A particle in a floor plan of ten rectangles

A B C ·
D E F G
H I J ·

The columns are 1, 4, 3 and 4 wide, and the rows, from the top, 3, 2 and 3 high. Bound the lowest eigenvalue λ of the continuum −∇² in the lettered region, with ψ = 0 on its walls. Which shared edges matter most to the lower bound?

Bounds are rounded outwards (lower ones down, upper ones up). Gaps and losses come from the printed bounds.

Enlarging the region lowers λ, so the enclosing 12×8 box gives λ ≥ π²(1/144 + 1/64) ≥ 0.2227. Rounding it into a disc of the same area 72 also lowers it (Faber–Krahn), so λ ≥ 2.4048²π/72 ≥ 0.2523. Along a wall-to-wall chord of length ℓ, the kinetic energy is at least π²/ℓ² per unit probability. Summed over the axis-parallel chords through a point, 1/ℓ² is 1/144 + 1/64 = 13/576 in D, E and F; 1/64 + 1/64 = 1/32 in A, B, C, H, I and J; 1/144 + 1/4 = 37/144 in G. So λ ≥ 13π²/576 ≥ 0.2227.

The inscribed 8×8 rectangle ABCDEFHIJ gives λ ≤ π²/32 ≤ 0.3085. A better trial state mixes the normalized ground states of two rectangles, each extended by zero: u₁ on ABCDEFHIJ (8×8, level 0.3085) and u₂ on DEFG (12×2, level 2.536). Where they overlap, (∫uᵢuⱼ, ∫∇uᵢ·∇uⱼ) is (0.508, 0.114) for u₁u₂. These are rounded to the safe side, and ψ = 50u₁ + u₂ has ∫ψ² ≥ 2551.8 and ∫|∇ψ|² ≤ 785.186, so λ ≤ 0.3077.

Hersch's method gives each shared edge its own number p, and adds p∫ψ² over that edge to the energy on one side and −p∫ψ² on the other, which changes nothing in total. Each rectangle then separates into intervals with these Robin coefficients at their ends (∞ at walls), and λ is at least the lowest rectangle's level. The table gives each interval's two coefficients and its ground state, with rounded constants and coordinates measured within the rectangle, and adds up the exact levels, each rounded down.

rectangle | x ends: ground state | y ends: ground state | level ≥
A | (∞, −0.95): sin(0.385x) | (−0.168, ∞): sin(0.387(3−y)) | 0.1485 + 0.1498 = 0.2983
B | (0.95, 0.121): sin(0.376x + 0.38) | (−0.159, ∞): sin(0.396(3−y)) | 0.1415 + 0.1571 = 0.2986
C | (−0.121, ∞): sin(0.433(3−x)) | (−0.214, ∞): sin(0.333(3−y)) | 0.1872 + 0.1111 = 0.2983
D | (∞, −0.953): sin(0.374x) | (0.168, 0.168): cos(0.399y − 0.40) | 0.1396 + 0.1590 = 0.2986
E | (0.953, 0.139): sin(0.384x + 0.38) | (0.159, 0.159): cos(0.388y − 0.39) | 0.1473 + 0.1509 = 0.2982
F | (−0.139, 1.472): sin(0.315(3−x) + 0.21) | (0.214, 0.214): cos(0.447y − 0.45) | 0.0990 + 0.1995 = 0.2985
G | (−1.472, ∞): sinh(1.47(4−x)) | (∞, ∞): sin(πy/2) | −2.1668 + 2.4674 = 0.3006
H | (∞, −0.95): sin(0.385x) | (∞, −0.168): sin(0.387y) | 0.1485 + 0.1498 = 0.2983
I | (0.95, 0.121): sin(0.376x + 0.38) | (∞, −0.159): sin(0.396y) | 0.1415 + 0.1571 = 0.2986
J | (−0.121, ∞): sin(0.433(3−x)) | (∞, −0.214): sin(0.333y) | 0.1872 + 0.1111 = 0.2983

Hence λ ≥ 0.2982, set by E. Subdividing tightens this. Each row below uses the optimal p on its grid for the lower bound, and Rayleigh–Ritz with piecewise biquadratic functions for the upper one. Graded parts grow as 1:3:5:… from both ends.

parts per side | numbers p | functions | lower | upper | gap/upper | time
1 | 13 | 27 | 0.2985 | 0.3042 | 1.9% | 5 ms
2 equal | 66 | 133 | 0.2993 | 0.3027 | 1.1% | 10 ms
4 equal | 292 | 585 | 0.3005 | 0.3023 | 0.60% | 20 ms
8 equal | 1224 | 2449 | 0.30131 | 0.30208 | 0.25% | 80 ms
8 graded | 1224 | 2449 | 0.30168 | 0.30201 | 0.11% | 90 ms
16 graded | 5008 | 10017 | 0.301896 | 0.301991 | 0.031% | 0.4 s

The certificate's 0.2982 closes 92% of the gap between Faber–Krahn's 0.2523 and the upper bound 0.301991.

The undivided rectangles give 0.2985 with optimal p. Here one edge at a time is held at p = 0, a plain Neumann cut, and the others are re-optimized.

edge | size of its best p | λ ≥ | loss
D–E | 0.95 | 0.2589 | 0.0396
F–G | 1.47 | 0.2690 | 0.0295
A–B or H–I | 0.95 | 0.2752 | 0.0233
B–E or E–I | 0.16 | 0.2766 | 0.0219
C–F or F–J | 0.21 | 0.2870 | 0.0115
E–F | 0.14 | 0.2911 | 0.0074
B–C or I–J | 0.12 | 0.2952 | 0.0033
A–D or D–H | 0.17 | 0.2983 | 0.0002

The largest p, 1.47 at F–G, isn't the most needed: its two rectangles hold 14% of the best trial state, and those of D–E hold 34%.